Lehmann's bounds on two ¹Σg⁺ levels of N₂¹²⁺ at R = 0.5 bohr

Two electrons move in the continuum around fixed nuclei: N(1) and N(2) are a distance R apart, where R = 0.5. In atomic units Ĥ = h₁ + h₂ + 1/r₁₂, with h = −∇²/2 − 7/r_N(1) − 7/r_N(2). Energies omit the nuclear repulsion, 49/0.5 = 98. The point group is D∞h, of whose rotations about the z axis only multiples of 45° are used to sort the states. In the sector ¹Σg⁺ (totally symmetric), the levels are E₀ ≤ E₁ ≤ …, with each multiplet counted once. Enclose the lowest few together.

Energy bounds are rounded outwards (lower ones and ρ down, upper ones up), and certified gaps are rounded up. The height above E₀ and its percentage come from the printed bounds.

The states of h below −8.5 are counted by the eigenvalues above 1 of its Birman–Schwinger kernel. Expanding that in 1300 Sturmians, with a bound on the rest, shows that eigenvalue number 14 is at most 0.945, so there are only 13: 3×σg + 2×σu + 2×πu + πg + δg. Gaussian orbitals |i⟩ approximate those, and 2×σg + πg + σu + πu more, marked °, allow for correlation. Bounds on their residuals prove h ≥ Σ eᵢ|i⟩⟨i| − 8.5(1 − P), where P projects on all 20. These are the main ones used below, with their radius about the centre of charge and their e:

orbital | √⟨r²⟩ | e
1σg | 0.307 | −41.484
1σu | 0.356 | −34.362
2σg | 0.763 | −14.827
3σg | 0.62 | −13.314
2σu | 0.89 | −12.223
4σg° | 0.71 | −6.473
5σg° | 0.58 | −5.063

Without repulsion a configuration has its bare energy, the sum of its e. A state with an electron outside P is only known to lie above −41.484 − 8.5 = −49.984, a ceiling on every bound from these orbitals. Bazley's projection restores part of the repulsion: by Cauchy–Schwarz, 1/r₁₂ is at least the operator that is (Q r₁₂ Q)⁻¹ on a set Q of configurations and 0 elsewhere, so that replacement lowers every level.

Alone in Q, a configuration is lifted by 1/⟨r₁₂⟩, which is less than its true ⟨1/r₁₂⟩, while the others stay at their bare energies. The lowest few are:

sector | configuration | bare | ⟨r₁₂⟩ | bare + 1/⟨r₁₂⟩ | ⟨1/r₁₂⟩
¹Σg⁺ | (1σg)² | −41.484 − 41.484 = −82.968 | 0.3933 | −80.43 | 3.43
¹Σg⁺ | (1σu)² | −34.362 − 34.362 = −68.724 | 0.4470 | −66.49 | 3.35
¹Σg⁺ | 1σg 2σg | −41.484 − 14.827 = −56.311 | 0.7602 | −55.00 | 1.77
¹Σg⁺ | 1σg 3σg | −41.484 − 13.314 = −54.798 | 0.6273 | −53.20 | 2.23
¹Σg⁺ | 1σg 4σg° | −41.484 − 6.473 = −47.957 | 0.6634 | −46.45 | 2.63
¹Σg⁺ | 1σu 2σu | −34.362 − 12.223 = −46.585 | 0.8809 | −45.45 | 1.60
¹Σg⁺ | 1σg 5σg° | −41.484 − 5.063 = −46.547 | 0.5616 | −44.77 | 3.16

That projection supplies a ρ ≤ Eₙ. Take the lowest n Ritz functions ψ of K correlated Gaussians, with upper bounds λ and residuals r = (Ĥ − λ)ψ. If their matrix of (Ĥ − x)(Ĥ − ρ) has k negative eigenvalues, then at least k levels lie between x and ρ, so Eₙ₋ₖ > x. That is Lehmann's bound. Even with half its kinetic energy, h is certified to stay above −67. So with T the electrons' kinetic energy and any s > 0, Ĥ + c ≥ (T + s)/2 for c = 134 + s/2. Dividing the product by Ĥ + c gives a weighted bound, in which (ρ + c)μ takes the place of ‖r‖² when x is near λ, for a certified μ ≥ 2⟨r|(T + s)⁻¹|r⟩. For comparison, "one by one" estimates the gap from applying that to single functions from the top down, each taking as its ρ the better of the result for the level above and Bazley's bound on it.

¹Σg⁺ has 5·6/2 (σg⊗σg) + 3·4/2 (σu⊗σu) + 3·4/2 (πu⊗πu) + 2·3/2 (πg⊗πg) + 1·2/2 (δg⊗δg) = 31 configurations. With Q made from the lowest orbitals:

orbitals | size of Q | E₀ ≥ | E₁ ≥ | E₂ ≥
1 | 1 | −80.426 | −68.724 | −56.311
2 | 2 | −80.216 | −66.219 | −56.311
4 | 3 | −80.197 | −66.215 | −56.311
5 | 5 | −80.138 | −66.213 | −54.942
7 | 10 | −80.120 | −66.083 | −54.905
13 | 14 | −80.112 | −66.079 | −54.902
15 | 23 | −80.000 | −65.919 | −54.744
20 | 31 | −79.903 | −65.730 | −54.697

Take n = 2, ρ = −54.7, s = 50 and c = 159. In brackets is each Ritz value's gap to its weighted lower bound, with both rounded outwards:

K | λ₀ | λ₁ | seconds
8 | −79.466 (1.980) | −65.032 (6.578) | 0.3
16 | −79.668 (0.290) | −65.356 (0.749) | 0.9
32 | −79.693 (0.039) | −65.384 (0.108) | 1.8
64 | −79.6971 (0.0031) | −65.3888 (0.0080) | 4.6
128 | −79.69742 (0.00021) | −65.38914 (0.00066) | 14
256 | −79.697440 (0.000032) | −65.38916 (0.00013) | 52

At K = 256, the certified gaps compare with the estimates from the matrix's diagonal alone:

level | ‖r‖²/(ρ − λ) | unweighted gap | μ(ρ + c)/(ρ − λ) | weighted gap | one by one
E₀ | 10.5/24.997440 ≈ 0.42 | 0.43 | 7.23×10⁻⁶·104.3/24.997440 ≈ 3.0×10⁻⁵ | 0.000032 | 4.7×10⁻⁵
E₁ | 13.9/10.68916 ≈ 1.3 | 1.4 | 1.26×10⁻⁵·104.3/10.68916 ≈ 0.00012 | 0.00013 | 0.00012

level | leading configurations (uncertified) | best enclosure | height above E₀
E₀ | (1σg)² 99% | [−79.697472, −79.697440] | —
E₁ | (1σu)² 98% | [−65.38929, −65.38916] | [14.308150, 14.308312] (±0.00057%)